Slowest relaxation of a stirred mixture of 4 species

N particles react by
2A ⇌ A + B, k = 3 forward, 1 back
A + B ⇌ 2B, k = 3 forward, 1 back
A + C ⇌ B + C, k = 3 forward, 1 back
2B ⇌ 2C, k = 1 forward, 9 back
2B ⇌ C + D, k = 1 forward, 9 back
2B ⇌ 2D, k = 1 forward, 9 back
at rates k·nn′/N, or k·n(n − 1)/N for like reactants. Bound the master equation's least nonzero decay rate Δ, over all compositions, as N → ∞.

All bounds are rounded outwards (lower ones down, upper ones up). The percentage width comes from the printed bounds.

Write dp/dt = −Hp/N. Detailed balance holds at A:B:C:D = 1:3:1:1, so H is similar to a sum of positive terms hᵢⱼ, one for each pair of particles. Two particles: H = [[6,−1,0,0,0,0], [−6,4,−2,0,0,0], [0,−3,8,−18,−9,−18], [0,0,−2,18,0,0], [0,0,−2,0,9,0], [0,0,−2,0,0,18]] on AA,AB,BB,CC,CD,DD; H = [[3,−1], [−3,1]] on AC,BC; and H = 0 on any other pair. So a pair term has norm at most 23.263.

Upper bounds. The fractions obey a′ = −3a² − 2ab − 3ac + b² + bc, b′ = 3a² + 2ab + 3ac − 7b² − bc + 18c² + 18cd + 18d², c′ = 3b² − 18c² − 9cd, d′ = 3b² − 9cd − 18d². Near an equilibrium, linear observables are eigenfunctions up to an error of order 1/√N, so each nonzero eigenvalue x of the linearized dynamics is at least Δ. Its matrix is minus the Jacobian. For example, by composition A:B:C:D,
1:3:1:1 has [[15,−5,0,0], [−15,41,−54,−54], [0,−18,45,9], [0,−18,9,45]]/6, x(x − 6)(3x² − 55x + 135) = 0, so Δ ≤ (55 − √1405)/6 ≤ 2.9195.

Lower bounds. H² sums products of pair terms that coincide (≥ 0), share one particle (T) or are disjoint (R ≥ 0). If T + tR ≥ κH for n particles and some fixed t, averaging over the n-subsets of N particles gives T + tR(n − 3)/(N − 3) ≥ κH(N − 2)/(n − 2). For large N the left side is at most H², so Δ ≥ κ/(n − 2). For n = 3, κ is the least generalized eigenvalue away from the zero mode. On the classes of connected states on which H acts:
AAA,AAB,ABB,ACC,ACD,ADD,BBB,BCC,BCD,BDD: H = [[18,−2,0,0,0,0,0,0,0,0], [−18,14,−4,0,0,0,0,0,0,0], [0,−12,16,−18,−9,−18,−6,0,0,0], [0,0,−2,24,0,0,0,−2,0,0], [0,0,−2,0,12,0,0,0,−1,0], [0,0,−2,0,0,18,0,0,0,0], [0,0,−6,0,0,0,24,−18,−9,−18], [0,0,0,−6,0,0,−6,20,0,0], [0,0,0,0,−3,0,−6,0,10,0], [0,0,0,0,0,0,−6,0,0,18]], T = [[234,−44,6,0,0,0,0,0,0,0], [−396,182,−76,36,18,36,18,0,0,0], [162,−228,214,−252,−99,−144,−168,108,45,72], [0,12,−28,240,0,0,24,−80,0,0], [0,12,−22,0,54,0,18,0,−18,0], [0,12,−16,0,0,0,12,0,0,0], [0,54,−168,216,81,108,402,−324,−153,−288], [0,0,36,−240,0,0,−108,152,36,72], [0,0,30,0,−54,0,−102,72,54,72], [0,0,24,0,0,0,−96,72,36,72]], κ = −1.865
AAC,AAD,ABC,ABD,BBC,BBD,CCC,CCD,CDD,DDD: H = [[12,0,−2,0,0,0,0,0,0,0], [0,6,0,−1,0,0,0,0,0,0], [−12,0,8,0,−4,0,0,0,0,0], [0,−6,0,4,0,−2,0,0,0,0], [0,0,−6,0,10,0,−54,−18,−18,0], [0,0,0,−3,0,8,0,−18,−18,−54], [0,0,0,0,−2,0,54,0,0,0], [0,0,0,0,−2,−2,0,36,0,0], [0,0,0,0,−2,−2,0,0,36,0], [0,0,0,0,0,−2,0,0,0,54]], T = [[102,0,−26,0,6,0,0,0,0,0], [0,0,0,0,0,0,0,0,0,0], [−156,0,68,0,−40,0,108,36,36,0], [0,0,0,0,0,0,0,0,0,0], [54,0,−60,0,136,72,−2052,−522,−360,0], [0,0,0,0,72,90,0,−324,−486,−1944], [0,0,6,0,−76,0,1944,0,0,0], [0,0,6,0,−58,−36,0,810,0,0], [0,0,6,0,−40,−54,0,0,810,0], [0,0,0,0,0,−72,0,0,0,1944]], κ = −14.16
That proves nothing.

Lower bounds on Δ as n grows. Knabe's version uses only the n-particle gap ε and the pair term's norm, and the other columns are κ/(n − 2):
n | largest matrix | gap ε of H ≥ | Knabe (ε − 23.263)/(n − 2) | t = 0 | t = 1 | t = 100 | seconds
3 | 10 | 1.535 | none | fails (≈ −14) | fails (≈ −14) | fails (≈ −14) | 0.04
4 | 19 | 4.528 | none | fails (≈ −4.9) | fails (≈ −4.9) | fails (≈ −4.7) | 0.04
5 | 28 | 8.763 | none | fails (≈ −2.1) | fails (≈ −1.6) | 2.904 | 0.04
7 | 60 | 17.07 | none | fails (≈ −0.0091) | 1.37 | 2.9151 | 0.06
10 | 146 | 25.95 | 0.335 | 1.04 | 2.76 | 2.9172 | 0.2
15 | 408 | 40.58 | 1.33 | 1.72 | 2.837 | 2.9181 | 2

So 2.9181 ≤ Δ ≤ 2.9195, a width of 0.048% of the upper bound. A worst state (uncertified) at n = 15, t = 100 has mean composition 21:47:16:16%, against 17:50:17:17% (100% in all before rounding) for the best equilibrium above.